A strict-correlation bound on the ground state of three electrons hopping on 8 sites of a square lattice

A finite lattice model has three spin-½ electrons, at most two per site. The sites are A (1,0), B (2,0), C (1,1), D (2,1), E (0,2), F (1,2), G (2,2), H (1,3):

    A B
    C D
  E F G
    H

The gate-screened pair energy 100(1/r − 1/√(r² + 4)) is rounded to w = 55, 30, 15, 11, 6, 6, 5 at squared distances r² = 1, 2, 4, 5, 8, 9, 10. A pair on one site has w = 80. A neutralizing background, −(3/8)Σ_j w_ij, gives the rounded site energies v = A −99, B −96, C −131, D −123, E −89, F −134, G −109, H −87. With n_i counting the particles on site i, the Hamiltonian is Ĥ = T + Σ v_i n_i + W, where W is the total repulsion and T hops with amplitude −t = −5 along the bonds AB, AC, BD, CD, CF, DG, EF, FG, FH. E₀ is its lowest eigenvalue.

Bounds are rounded outwards (lower ones down, upper ones up). Gaps come from the printed numbers.

The pair energies are
   A  B  C  D  E  F  G  H
A 80 55 55 30 11 15 11  6
B    80 30 55  6 11 15  5
C       80 55 30 55 30 15
D          80 11 30 55 11
E             80 55 15 30
F                80 55 55
G                   80 30
H                      80

Upper bounds. Without hopping, the best configuration (list of occupied sites) is ADF, with repulsion 30 + 15 + 30 = 75 and site energy −356, so E₀ ≤ −281. A trial vector from diagonalizing 224 states of least |S_z| gives E₀ ≤ −289.48, with ⟨n⟩ = A 0.82, B 0.15, C 0.12, D 0.81, E 0.05, F 0.89, G 0.10, H 0.07 (rounding makes them total 3.01). Gaps are relative to the 8.48 that hopping gains.

Lower bounds. For any potential u, Ĥ = (T + Σ (v_i + u_i) n_i) + (W − Σ u_i n_i). The first part describes free fermions, and is at least the sum of its lowest filled levels, which are rounded down here. The second is classical, and is at least its minimum over the 112 configurations.
1. Take u = 0. The filled levels sum to −2·139.96 − 130.48 = −410.40. The classical minimum is 36, at BEG. So E₀ ≥ −374.40 (gap 1001%).
2. Take u = −v, which leaves bare hopping. The filled levels sum to −2·12.76 − 7.31 = −32.83. The classical minimum is 75 − 356 = −281, at ADF. So E₀ ≥ −313.83 (gap 287%).
3. Take the mean field of the trial occupations, Σ_{j≠i} w_ij ⟨n_j⟩ + 40⟨n_i⟩, rounded and shifted: u = (14, 38, 80, 32, 4, 20, 42, 0). The filled levels sum to −2·116.57 − 93.39 = −326.53. The classical minimum is 75 − 160 = −85, at BCG. So E₀ ≥ −411.53 (gap 1439%).
4. Maximize over u, which is Kohn–Sham theory with the strictly correlated functional, and round: u = (6, 9, 47, 30, 8, 45, 25, 0). The filled levels sum to −2·101.54 − 95.78 = −298.86. The classical minimum is 75 − 81 = −6, at ADF (tied with BCG, BCH and BEG). So E₀ ≥ −304.86 (gap 181%).

Before u is rounded, mixtures of the free ground states and of the classical minima share one density, A 0.65, B 0.35, C 0.30, D 0.65, E 0.06, F 0.65, G 0.20, H 0.16 (uncertified; rounding makes them total 3.02). The determinant of the filled levels is itself a trial state, with energy at most −267.3, which is worse than not hopping at all. The gap of 15.38 has two sources: the trial vector lies 8.97 above step 4's sum of levels and 6.41 above its classical minimum. Eight of the vector's likeliest configurations are
configuration | repulsion W | Σu | W − Σu above its minimum | probability
ADF | 30 + 15 + 30 = 75 | 81 | 0 | 0.632
AFG | 15 + 11 + 55 = 81 | 76 | 11 | 0.050
BDF | 55 + 11 + 30 = 96 | 84 | 18 | 0.044
ADH | 30 + 6 + 11 = 47 | 36 | 17 | 0.038
BCF | 30 + 11 + 55 = 96 | 101 | 1 | 0.035
ADE | 30 + 11 + 11 = 52 | 44 | 14 | 0.028
CDF | 55 + 55 + 30 = 140 | 122 | 24 | 0.024
ABF | 55 + 15 + 11 = 81 | 60 | 27 | 0.018

Changing the hopping, with u optimized anew and each gap relative to that hopping's gain:
t | E₀ ≥, with u = 0 | E₀ ≥, best u | E₀ ≤ | gap
1 | −363.7 | −282.993 | −281.311 | 541%
3 | −367.8 | −292.93 | −283.88 | 314%
5 | −374.4 | −304.86 | −289.48 | 181%
10 | −397.1 | −336.26 | −314.77 | 64%
30 | −515.0 | −465.80 | −439.99 | 16%
100 | −968.0 | −923.75 | −896.24 | 4.5%